Zero-point isotope shift between ¹³³Cs⁶³Cu and ¹³³Cs⁶⁵Cu

The ¹Σ⁺ state of ¹³³Cs⁶³Cu, not rotating, is modelled in cm⁻¹ on the whole line by

H = −0.17194 d²/dx² + V, V = 13740y² + 200y³ + 1500y⁴ − 700y⁵, y = 1 − e⁻ˣ < 1.

Here x = 0.66(r − 3.25) for a bond length r in Å, and the reduced mass 42.7078 u gives the kinetic coefficient K = 0.17194. V was fitted to CCSD(T)/def2-TZVPP energies from 2.82 to 3.78 Å (rms error 0.3 cm⁻¹ about its unrounded minimum) and made to keep a single well outside that range; the rounded numbers define H.

For ¹³³Cs⁶⁵Cu (reduced mass 43.6188 u) V is the same and K = 0.168349. With E(K) the lowest eigenvalue, bound Δ = E(0.17194) − E(0.168349), and the rms spread of r in ¹³³Cs⁶³Cu. All claims are about this model, not about experiment.

Bounds, including derived ones and any figure marked "at least", are rounded outwards (lower ones down, upper ones up). Percentages of Δ come from the printed bounds, and ⟨V⟩ is the printed upper bound less the kinetic energy.

Sturm's theorem gives V ≥ 13739(y + 1.3×10⁻⁵)² − 0.005, a Morse curve, so at each K used below

E(K) ≥ 1.000013√(13739K) − K/4 − 0.005.

This is 48.5559 for ¹³³Cs⁶³Cu and 48.0466 for ¹³³Cs⁶⁵Cu. The state exp(−px − be⁻ˣ) has kinetic energy Kp/2. For ¹³³Cs⁶³Cu, p = 282.51 and b = 283 give 24.2873847 and ⟨V⟩ ≈ 24.2894158, so E ≤ 48.5768005, with energy variance 0.002956. For ¹³³Cs⁶⁵Cu, p = 285.51 and b = 286 give 24.0326615 and ⟨V⟩ ≈ 24.0344884, so E ≤ 48.0671499, with energy variance 0.002864. From V ≥ 13700y², the next levels are at least 145.21 and 143.69. Temple's inequality subtracts 0.002956/96.633 and 0.002864/95.623, leaving the lower bounds 48.5767698 and 48.0671199.

Subtracting gives 0.488 ≤ Δ ≤ 0.531 with the Morse bound. But H is linear in K, so E(K) is concave, and the slope Δ/0.003591 lies between those of chords reaching a distance h further out on either side, to fictitious masses. Errors in E are then multiplied by 0.003591/h, while curvature costs more as h grows. With h = 0.007, the Morse formula gives E(0.17894) ≥ 49.5337 and E(0.161349) ≥ 47.0379, so

(49.5337 − 48.5768005)/0.007 ≤ Δ/0.003591 ≤ (48.0671499 − 47.0379)/0.007, or 0.490 ≤ Δ ≤ 0.529.

The table repeats this with three grades of bound on E, each also calculated at the fictitious masses. The last multiplies the trial state by a sextic in y (6 ms per mass), which gives [48.57678847, 48.57678848] and [48.06713817, 48.06713818] for the two real ones.

Δ from | Morse | Temple | Temple, 7 functions
subtraction | [0.488, 0.531] | [0.509619, 0.509681] | [0.50965029, 0.50965031]
h = 0.08 | [0.45, 0.60] | [0.45, 0.60] | [0.45, 0.60]
h = 0.03 | [0.483, 0.540] | [0.486, 0.538] | [0.486, 0.538]
h = 0.007 | [0.490, 0.529] | [0.501, 0.518] | [0.501, 0.518]
h = 0.002 | [0.467, 0.551] | [0.5054, 0.5140] | [0.5055, 0.5139]
h = 0.0003 | [0.25, 0.76] | [0.5064, 0.5129] | [0.5067, 0.5126]

With the Morse bound, chords at h = 0.007 narrow the width from 8.4% of Δ to 7.7%. With Temple's, subtraction (0.012% of Δ) beats the best chords (1.3%, at h = 0.0003). With 7 functions, subtraction (3.9×10⁻⁶% of Δ) beats the best chords (1.2%, at h = 0.0003). The table's best ends give 0.50965029 ≤ Δ ≤ 0.50965031 cm⁻¹. The harmonic rule √13740·(√0.17194 − √0.168349) = 0.510242 is too high by at least 0.00059; less the Morse term 0.003591/4 it is 0.509344, too low by at least 0.00030.

The slope dE/dK is ⟨−d²/dx²⟩. Chords to K = 0.17194 ± 0.0002, with 11 functions, put it between 141.137 and 141.22, so Heisenberg's inequality gives Var x ≥ 1/(4·141.22). In the other direction, the sum rule Σₙ(Eₙ − E₀)|x₀ₙ|² = 0.17194 gives Var x ≤ 0.17194/(E₁ − E₀). From V ≥ 13700y², E₂ ≥ 241, and Lehmann's method with 10 functions proves E₁ − E₀ ≥ 96.9296. Dividing by the scale 0.66 Å⁻¹, the rms spread of r in ¹³³Cs⁶³Cu lies in [6.3749, 6.3815] pm. A grid solution has 6.3787 pm, with 0.17% of the sum rule beyond n = 1 (both uncertified). The harmonic value 6.37219 pm is too low by at least 0.0027 pm.

Gaps and ratios use the printed bounds unless stated. Intermediate decimals and uncertified values are each rounded from full precision.